Barta and Temple with polynomials for a Coulomb-plus-quadratic potential in a ball

(a) A particle in the unit ball, with ψ = 0 on the boundary, has H = −∇² + V with V = 1/r − 2r² (ħ²/2m = 1). E₀ is its lowest energy. Enclose E₀.
(b) As in (a), with V = 1/r − 4r².
(c) As in (a), with V = 1/r − 30r².

Bounds are rounded outwards (lower ones down, upper ones up), the second level without V is rounded down, and energy variances are rounded up. Gaps and percentages come from the rounded numbers as printed.

(a) The ground state has no node, so work among radial states. Here ∇²ψ = ψ″ + 2ψ′/r, with weight r².

If ψ > 0 inside, Barta's inequality gives E₀ ≥ inf U, where U = Hψ/ψ.

For ψ = (1 − r)(1 + r) = 1 − r², Hψ = 1/r + 6 − r − 2r² + 2r⁴, and
  r(1 − r)(1 + r)(U − 55/6) = 1 − 19r/6 − r² + 43r³/6 + 2r⁵ = r(r − 1/2)²(26/3 + 2r + 2r²) + (64/9)(r − 3/8)² + r²/18 ≥ 0
so E₀ ≥ 55/6 > 9.16.

For ψ = (1 − r)(1 + 3r/2 − 5r²/4) = 1 + r/2 − 11r²/4 + 5r³/4, Hψ = 17 − 71r/4 − 3r²/4 − r³ + 11r⁴/2 − 5r⁵/2, and
  (1 − r)(4 + 6r − 5r²)(U − 109/10) = 122/5 − 464r/5 + 1169r²/10 − 117r³/2 + 22r⁴ − 10r⁵ = (r − 2/3)²[(1 − r)(263/6 + 4r/3 + 10r²) + 218/21] + (2048/945)(r − 3/8)² ≥ 0
so E₀ ≥ 109/10 = 10.9.

Without V the second level of this sector is 4π² > 39. As
  r(V + 1) = 1 + r − 2r³ = (1 − r)(1 + 2r + 2r²) ≥ 0
H's second level is E₁ ≥ 39 − 1 = 38 = ρ. If E₁ ≥ ρ, then (H − E₀)(H − ρ) ≥ 0, so a state of mean energy η < ρ and variance σ² gives Temple's bounds η − σ²/(ρ − η) ≤ E₀ ≤ η.

For ψ = 1 − r, (H − 12)ψ = 3/r − 13 + 12r − 2r² + 2r³. Averaging over the normalized measure, ⟨rⁿ⟩ = 3/(n + 3). Then
  ‖ψ‖² = ⟨1 − 2r + r²⟩ = 1 − 3/2 + 3/5 = 1/10
  (ψ, (H − 12)ψ) = ⟨3/r − 16 + 25r − 14r² + 4r³ − 2r⁴⟩ = 9/2 − 16 + 75/4 − 42/5 + 2 − 6/7 = −1/140
  ‖(H − 12)ψ‖² = ⟨9/r² − 78/r + 241 − 324r + 208r² − 100r³ + 52r⁴ − 8r⁵ + 4r⁶⟩ = 27 − 117 + 241 − 243 + 624/5 − 50 + 156/7 − 3 + 4/3 = 359/105
so η = 12 + (−1/140)/(1/10) = 167/14 and σ² = (359/105)/(1/10) − (1/14)² = 20101/588. Thus E₀ ≥ 167/14 − (20101/588)/(38 − 167/14) = 11626/1095 > 10.61.

So 10.90 ≤ E₀ ≤ 11.93, a gap of 10% of the kinetic energy (9.95). Numerically (uncertified) E₀ ≈ 11.660. On the same scale the lower bounds 9.16, 10.90 and 10.61 miss it by 25%, 7.6% and 11%, and the upper by 2.7%.

(b) For ψ = (1 − r)(1 + 2r/3) = 1 − r/3 − 2r²/3, Hψ = 5/(3r) + 11/3 − 2r/3 − 4r² + 4r³/3 + 8r⁴/3, and
  r(1 − r)(3 + 2r)(U − 9) = 5 − 16r + 7r² + 6r³ + 4r⁴ + 8r⁵ = (r − 1/2)²(20 + 16r + 12r² + 8r³) ≥ 0
so E₀ ≥ 9.

For ψ = (1 − r)(1 + 3r/2 − r²) = 1 + r/2 − 5r²/2 + r³, Hψ = 31/2 − 29r/2 − 3r² − 2r³ + 10r⁴ − 4r⁵, and
  (2 − r)(1 − r)(1 + 2r)(U − 81/8) = 43/4 − 313r/8 + 357r²/8 − 97r³/4 + 20r⁴ − 8r⁵ = (r − 1/2)²[(1 − r)[8(r − 1/4)² + 23/4] + 1151/320] + (6889/320)(r − 103/166)² ≥ 0
so E₀ ≥ 81/8 = 10.125.

As
  r(V + 3) = 1 + 3r − 4r³ = (1 − r)(1 + 4r + 4r²) ≥ 0
H's second level is E₁ ≥ 39 − 3 = 36 = ρ.

For ψ = 1 + r − 7r²/2 + 3r³/2, (H − 11)ψ = −1/r + 11 − 65r/2 + 36r² − 41r³/2 + 14r⁴ − 6r⁵. Averaging over the normalized measure, ⟨rⁿ⟩ = 3/(n + 3). Then
  ‖ψ‖² = ⟨1 + 2r − 6r² − 4r³ + 61r⁴/4 − 21r⁵/2 + 9r⁶/4⟩ = 1 + 3/2 − 18/5 − 2 + 183/28 − 63/16 + 3/4 = 139/560
  (ψ, (H − 11)ψ) = ⟨−1/r + 10 − 18r − 73r²/2 + 583r³/4 − 725r⁴/4 + 535r⁵/4 − 343r⁶/4 + 42r⁷ − 9r⁸⟩ = −3/2 + 10 − 27/2 − 219/10 + 583/8 − 2175/28 + 1605/32 − 343/12 + 63/5 − 27/11 = 547/36960
  ‖(H − 11)ψ‖² = ⟨1/r² − 22/r + 186 − 787r + 7557r²/4 − 2819r³ + 5897r⁴/2 − 2518r⁵ + 7273r⁶/4 − 1006r⁷ + 442r⁸ − 168r⁹ + 36r¹⁰⟩ = 3 − 33 + 186 − 2361/4 + 22671/20 − 2819/2 + 17691/14 − 3777/4 + 7273/12 − 1509/5 + 1326/11 − 42 + 108/13 = 989/3003
so η = 11 + (547/36960)/(139/560) = 101461/9174 and σ² = (989/3003)/(139/560) − (547/9174)² < 1.33. Thus E₀ ≥ 101461/9174 − 1.33/(36 − 101461/9174) > 11.006.

So 11.006 ≤ E₀ ≤ 11.060, a gap of 0.54% of the kinetic energy (9.99). Numerically (uncertified) E₀ ≈ 11.0551. On the same scale the lower bounds 9.000, 10.125 and 11.006 miss it by 21%, 9.3% and 0.49%, and the upper by 0.049%.

(c) For ψ = (1 − r)(1 + r) = 1 − r², Hψ = 1/r + 6 − r − 30r² + 30r⁴, and
  r(1 − r)(1 + r)(U + 15/8) = 1 + 63r/8 − r² − 255r³/8 + 30r⁵ = (r − 3/4)²(455/256 + 75r/4 + 45r² + 30r³) + (9/256)(r − 1/12)² ≥ 0
so E₀ ≥ −15/8 > −1.88.

For ψ = (1 − r)(1 + 3r/2 + 3r²/2) = 1 + r/2 − 3r³/2, Hψ = 1/2 + 18r − 63r²/2 − 15r³ + 45r⁵, and
  (1 − r)(2 + 3r + 3r²)(U + 1/6) = 4/3 + 217r/6 − 63r² − 61r³/2 + 90r⁵ = (r − 2/3)²(3 + 179r/2 + 120r² + 90r³) + 7r/18 ≥ 0
so E₀ ≥ −1/6 > −0.17.

As
  r(V + 29) = 1 + 29r − 30r³ = (1 − r)(1 + 30r + 30r²) ≥ 0
H's second level is E₁ ≥ 39 − 29 = 10 = ρ.

For ψ = 1 + r − 3r² + r³, (H − 3)ψ = −1/r + 16 − 18r − 20r² − 33r³ + 90r⁴ − 30r⁵. Averaging over the normalized measure, ⟨rⁿ⟩ = 3/(n + 3). Then
  ‖ψ‖² = ⟨1 + 2r − 5r² − 4r³ + 11r⁴ − 6r⁵ + r⁶⟩ = 1 + 3/2 − 3 − 2 + 33/7 − 9/4 + 1/3 = 25/84
  (ψ, (H − 3)ψ) = ⟨−1/r + 15 + r − 87r² + 17r³ + 99r⁴ + 139r⁵ − 333r⁶ + 180r⁷ − 30r⁸⟩ = −3/2 + 15 + 3/4 − 261/5 + 17/2 + 297/7 + 417/8 − 111 + 54 − 90/11 = −241/3080
  ‖(H − 3)ψ‖² = ⟨1/r² − 32/r + 292 − 536r − 250r² − 516r³ + 4528r⁴ − 2880r⁵ − 1431r⁶ − 4740r⁷ + 10080r⁸ − 5400r⁹ + 900r¹⁰⟩ = 3 − 48 + 292 − 402 − 150 − 258 + 13584/7 − 1080 − 477 − 1422 + 30240/11 − 1350 + 2700/13 = 5360/1001
so η = 3 + (−241/3080)/(25/84) = 7527/2750 and σ² = (5360/1001)/(25/84) − (723/2750)² < 18. Thus E₀ ≥ 7527/2750 − 18/(10 − 7527/2750) > 0.25.

So 0.25 ≤ E₀ ≤ 2.74, a gap of 22% of the kinetic energy (11.3). Numerically (uncertified) E₀ ≈ 2.353. On the same scale the lower bounds −1.88, −0.17 and 0.25 miss it by 37%, 22% and 19%, and the upper by 3.4%.